Two electrons in an oblate quantum dot

Two electrons in a trap with frequencies 1, 1 and 1.2 have the relative Hamiltonian H = p² + ¼[x² + y² + 1.44z²] + λ/r on ℝ³, in oscillator units, with λ = 4. E₁ ≤ E₂ ≤ … are its singlet levels that are even in z, with angular momentum 2 about that axis.

Bounds, including ρ, are rounded outwards (lower ones down, upper ones up). Gaps come from the printed numbers.

At λ = 0, the levels 1.2(i + ½) + (j + 1), with i even and j = 2, 4, …, begin with 3.6 at (0, 2), 5.6 at (0, 4), 6 at (2, 2), 7.6 at (0, 6) and 8 at (2, 4). The tangent 4/r ≥ 6/2.88 − 2r²/2.88³ takes 0.3349 off each squared trap frequency, leaving modes 1.0512 and 0.8155. So E₁ ≥ 5.055 from 2.0833 + 0.5 × 1.0512 + 3 × 0.8155 and E₂ ≥ 6.686 from 2.0833 + 0.5 × 1.0512 + 5 × 0.8155.

Trial functions are rᵏ Y(l, m = 2) exp(−0.275r²), with θ the angle from the z axis and |l| ≤ k ≤ D. H sends rᵏ to [l(l + 1) − k(k + 1)]rᵏ⁻² + λrᵏ⁻¹ + (1.1k + 1.65)rᵏ + (−0.0525 + 0.11 cos²θ)rᵏ⁺², and between l = 2, 4 and 6, cos²θ has diagonal 1/7, 31/77, 5/11 and couplings √(4/147) and √(224/4719).

Levels rise with λ, and if Eₙ₊₁ ≥ ρ, a state with mean η < ρ and variance σ² proves Eₙ ≥ η − σ²/(ρ − η). So start from E₅ ≥ 8, and raise λ while the Ritz value of E₄ (D = 28) stays under that.
λ | Ritz values just below η | η − σ²/(ρ − η) | from here on
1 | 4.02, 5.98, 6.34 | 7.9560 − (1.5×10⁻²⁵)/(8 − 7.9560) | E₄ ≥ 7.955

At λ = 4, take ρ = 7.955. On the lowest three Ritz vectors, each negative eigenvalue μ of H − ρ against (H − ρ)² gives one of Lehmann's lower bounds ρ + 1/μ, from E₃ down. E₁'s gap is relative to its Coulomb shift 1.61.
D | functions | E₃ | E₂ | E₁ | σ² for E₁ | gap | time
4 | 4 | [7.09, 7.42] | [6.66, 7.19] | [5.2123, 5.2162] | 0.0079 | 0.24% | 6 ms
6 | 9 | [7.3521, 7.3601] | [7.056, 7.070] | [5.214431, 5.214457] | 6.7×10⁻⁵ | 0.0016% | 8 ms
8 | 16 | [7.35895, 7.35906] | [7.06737, 7.06755] | [5.21444638, 5.21444653] | 3.9×10⁻⁷ | 9.3×10⁻⁶% | 10 ms
12 | 36 | [7.359045280, 7.359045288] | [7.067521671, 7.067521681] | [5.214446478, 5.214446479] | 8.3×10⁻¹² | 6.2×10⁻⁸% | 20 ms
For E₁ alone, ρ = 6.686 would have served too. E₁'s trial state has weights 0.9931, 0.0069 in l = 2, 4, and under 0.0001 in each other l.